Josephson array at offset charge 1/2 on the square lattice: moment bootstrap

On the infinite square lattice, each site has a phase θ and an integer charge n = −i∂/∂θ. A site has 4 neighbours. With ν = n − 1/2 and θ_ij = θ_i − θ_j,
H = ½ Σ ν_i² + (1/8) Σ_⟨ij⟩ ν_i ν_j − (1/8) Σ_⟨ij⟩ cos θ_ij.
Bound the ground-state energy per site, e.

Bounds and proved ranges are rounded outwards (lower ends down, upper ends up). Gaps come from the rounded bounds.

A first lower bound is an uncertainty relation. Let C + iS = (1/8) Σ_j exp i(θ − θ_j) around a site, so that C² + S² ≤ 1/4. For A = ν − i(1.2)S, A†A ≥ 0 reads ν² ≥ 1.2C − 1.44S². Using 2ν_i ν_j ≥ −ν_i² − ν_j², a site's energy is at least ¼ν² − ½C ≥ 0.36C² − 0.2C − 0.09, so e ≥ −53/450. Using instead ν² ≥ 1/4 and C ≤ 1/2 gives −3/16.

Trial states give the upper bounds 0.0457 from a mean-field product with ⟨n⟩ = 0.50 and |⟨exp iθ⟩| = 0.62; 0.0350 from a product of clusters of 4 sites.

The bootstrap works with the moments of a large periodic lattice's ground state, which stays a ground state when averaged over the space group, complex conjugation, the global phase and (θ, ν) → (−θ, −ν). Let 1 be a neighbour of site 0, and average over the choices. Products are Weyl-ordered. Then
e = ½⟨ν²⟩ + ¼⟨ν₀ν₁⟩ − ¼⟨cos(θ₀ − θ₁)⟩.
Minimizing this under constraints that the ground state obeys gives a lower bound. For any operators O, the matrix ⟨O†O′⟩ is positive (positivity), and ⟨[H, O]⟩ = 0 (stationarity). As no O can lower the energy, the matrix G(O, O′) = ½⟨O†[H, O′] + O′†[H, O]⟩ is positive too (stability). For example,
G(ν, ν) = ¼⟨cos(θ₀ − θ₁)⟩
G(exp(iθ), exp(iθ)) = 1/2

The first rung is positivity for the operators 1, ν₀, and ν_j and exp ±iθ_0j for the 4 neighbours j of site 0. Later rungs add stationarity and stability, which grow with the moments in use, and these groups of operators (not counting any that the first rung has):
phases (25 operators): exp iθ within three steps
far (32 operators): ν and exp iθ_ij on bonds with an end within one step
two-step (28 operators): exp iθ_ik for two-step paths ijk that contain site 0
doubles (44 operators): exp 2iθ_ij on bonds at site 0, and exp ±i(θ_ji + θ_jk) for paths ijk that contain site 0
kicks (26 operators): exp iθ_i times 1, ν_i, ν_j or exp iθ_ij on the same bonds
currents (16 operators): ν_i exp ±iθ_ij there
integers: ⟨O†N(N − 1)O′⟩ is positive for phase factors O, as N = n₀ or n₀ + n_j is a whole number
Each dual certificate is checked in interval arithmetic. Its residual is controlled by a priori bounds from ⟨ν²⟩ ≤ 1.8, which holds because e is at most the energy of n = 0.

Each row keeps the earlier constraints. Where there was a choice, the first column shows the gap that each candidate would leave, and the best was taken. Gaps to 0.0350 are relative to the best trial state's gain over the state n = 0, which is 3/16 − 0.0350 = 0.1525.
gap if added | added | moments | largest matrix | e ≥ | gap | seconds (other candidates excluded)
– | first rung | 10 | 14 | −0.0681 | 68% | 0.02
phases 68%, far 64%, two-step 57%, doubles 54%, kicks 48%, currents 48%, integers 53%, stationarity 68%, stability 68% | kicks | 29 | 26 | −0.0385 | 48% | 0.03
phases 45%, far 48%, two-step 46%, doubles 48%, currents 48%, integers 37%, stationarity 48%, stability 47% | integers | 53 | 26 | −0.0207 | 37% | 0.04
phases 32%, far 33%, two-step 34%, doubles 36%, currents 35%, stationarity 36%, stability 37% | phases | 79 | 46 | −0.0142 | 32% | 0.07
far 31%, two-step 32%, doubles 32%, currents 31%, stationarity 32%, stability 32% | far | 104 | 46 | −0.0119 | 31% | 0.1
two-step 30%, doubles 30%, currents 27%, stationarity 31%, stability 31% | currents | 112 | 62 | −0.0056 | 27% | 0.2
two-step 25%, doubles 25%, stationarity 26%, stability 27% | doubles | 209 | 106 | −0.0032 | 25% | 0.4
two-step 24%, stationarity 25%, stability 25% | two-step | 341 | 134 | −0.0017 | 24% | 0.6
stationarity 24%, stability 24% | stationarity | 341 | 134 | −0.0014 | 24% | 0.5
– | stability | 825 | 134 | −0.0012 | 24% | 2
The last rung has 48 stationarity equations. Its gap is 39% without integers, 28% without currents, 26% without far, 25% without doubles, 25% without two-step and still 24% without any one of stationarity, kicks, phases or stability.

Some optimal moments of the first and last rungs follow. They are uncertified, and quantities at an optimum use their unrounded values. Extremizing a moment on the last rung, with the energy held below the best trial state's, proves a range for it. A dash marks a first-rung moment that isn't in e.
moment | first rung | last rung | proved range
⟨ν²⟩ | 0.10 | 0.28 | 0.24 to 0.44
⟨cos(θ₀ − θ₁)⟩ | 0.45 | 0.44 | 0.14 to 0.56
⟨ν₀ν₁⟩ | −0.03 | −0.12 | −0.29 to 0.02
⟨cos(2θ₀ − 2θ₁)⟩ | – | 0.02 | −0.17 to 0.22
In all, −0.0012 ≤ e ≤ 0.0350.

With kicks, integers, phases, far and currents added, at other Josephson couplings:
factor | e ≥ | trial state's e | ⟨ν²⟩
1/4 | 0.0576 | 0.0617 | 0.249 to 0.267
1/2 | 0.041 | 0.060 | 0.249 to 0.329
2 | −0.131 | −0.082 | 0.25 to 0.65
4 | −0.444 | −0.381 | 0.30 to 0.96